Two atoms in a one-dimensional trap with a point barrier

Atoms A and B of masses 3 and 4 move on a continuous line, each in a harmonic trap with ħ = ω = 1, at whose centre sits a fixed point barrier C. Pairs repel by gδ(x − x′), with g(AB) = 5, g(AC) = 1 and g(BC) = 3. E is the second level of even parity.

Bounds are rounded outwards (lower ones down, upper ones up). Gaps come from the printed numbers.

In mass-scaled coordinates this is a plane oscillator, where a pair of reduced mass μ makes a δ line of strength γ = g√μ: 5√(12/7) = 6.5465 for AB, 1√3 = 1.7321 for AC and 3√4 = 6.0000 for BC. Each ordering fills a wedge of angle φ, with cos²φ = (12/7) × 3/3² = 4/7 (40.89°) for BAC, cos²φ = (12/7) × 4/4² = 3/7 (49.11°) for ABC and φ = 90° for ACB. Free levels are 1, 3, 3, 3, 5, 5, 5, 5, …, and hard cores on all three pairs give 1 + 180°/49.11° in ABC, so 3 ≤ E ≤ 4.666.

In the free states with (2, 0), (1, 1) and (0, 2) quanta along and across AB, √π V = 6.5465 × [[1, 0, 0], [0, 0, 0], [0, 0, 1/2]] + 1.7321 × [[41/98, 0.2499, 18/49], [0.2499, 36/49, 0.1000], [18/49, 0.1000, 17/49]] + 6.0000 × [[17/49, −0.1000, 18/49], [−0.1000, 36/49, −0.2499], [18/49, −0.2499, 41/98]] ≈ [[9.353, −0.167, 2.840], [−0.167, 5.681, −1.326], [2.840, −1.326, 6.384]], with eigenvalues 3.980, 6.237 and 11.202, so first order estimates 3 + 3.980/√π = 5.245, beyond even the hard-core value.

Weinstein weakens each line by letting it act on only n Hermite modes. With G their free resolvent, each negative eigenvalue of 1/γ + G(ε) is a level lifted above ε. Take ε = 3.13 and the mode exp(−x²/2), which leaves 2.63 for the motion across. On one line G = Γ(−1.065)/2Γ(−0.565) = −2.0879. Between lines √π G = Σⱼ C(2j, j) 4⁻ʲ cos²ʲφ/(2j + 1 − ε):
AB and AC: −1/2.13 − (2/7)/0.13 + (6/49)/1.87 + (20/343)/3.87 + (10/343)/5.87 + …, so the whole series gives G = −1.4547
AB and BC: −1/2.13 − (3/14)/0.13 + (27/392)/1.87 + (135/5488)/3.87 + 0.00922/5.87 + …, so G = −1.1692
AC and BC: −1/2.13, so G = −0.2649.
On AB, AC and BC, 1/γ + G = [[0.1528 − 2.0879, −1.4547, −1.1692], [−1.4547, 0.5774 − 2.0879, −0.2649], [−1.1692, −0.2649, 0.1667 − 2.0879]], with eigenvalues −3.81, −1.51 and −0.044. Of four free levels under 3.13, one can stay, so E ≥ 3.13. At 3.18, [[−1.322, −1.103, −0.904], [−1.103, −0.897, −0.259], [−0.904, −0.259, −1.308]] lifts two of four, too few.

Rayleigh–Ritz with polynomials in each wedge's polar coordinates gives upper bounds. Gaps are relative to the shift from 3, about 1.19.
n | trial functions | lower | upper | gap | time
1 | hard cores | 3.13 | 4.67 | 129% | 0.12 s
2 | 19 | 4.17 | 4.33 | 13% | 0.13 s
4 | 61 | 4.18516 | 4.18597 | 0.068% | 0.16 s
8 | 127 | 4.18554 | 4.18574 | 0.017% | 0.26 s
16 | 271 | 4.185672 | 4.185734 | 0.0052% | 0.51 s
32 | 433 | 4.185713 | 4.185734 | 0.0018% | 1.3 s
So 4.185713 ≤ E ≤ 4.185734. Eight modes give 3.000 without AB (whose trial ⟨V⟩ is 0.231), 3.629 without AC (whose trial ⟨V⟩ is 0.294) and 3.368 without BC (whose trial ⟨V⟩ is 0.008).

The same methods enclose the other low levels of this symmetry.
level | free | bounds (lower at n = 8) | all cores hard
lowest | 1 | [2.6562, 2.6574] | 1 + 180°/90.00° ≈ 3.000 in ACB
third | 3 | [4.260103, 4.260114] | 3 + 180°/90.00° ≈ 5.000 in ACB
fourth | 3 | [4.6028, 4.6062] | 1 + 360°/90.00° ≈ 5.000 in ACB
fifth | 5 | [5.068842, 5.068850] | 1 + 180°/40.89° ≈ 5.402 in BAC
sixth | 5 | [6.10460, 6.10516] | 3 + 180°/49.11° ≈ 6.665 in ABC

Scaling all couplings:
g(AB), g(AC), g(BC) | lower at n = 16 | upper
0.5, 0.1, 0.3 | 3.2222040 | 3.2222118
2.5, 0.5, 1.5 | 3.820382 | 3.820437
10, 2, 6 | 4.4496592 | 4.4496680
50, 10, 30 | 4.6246091 | 4.6246097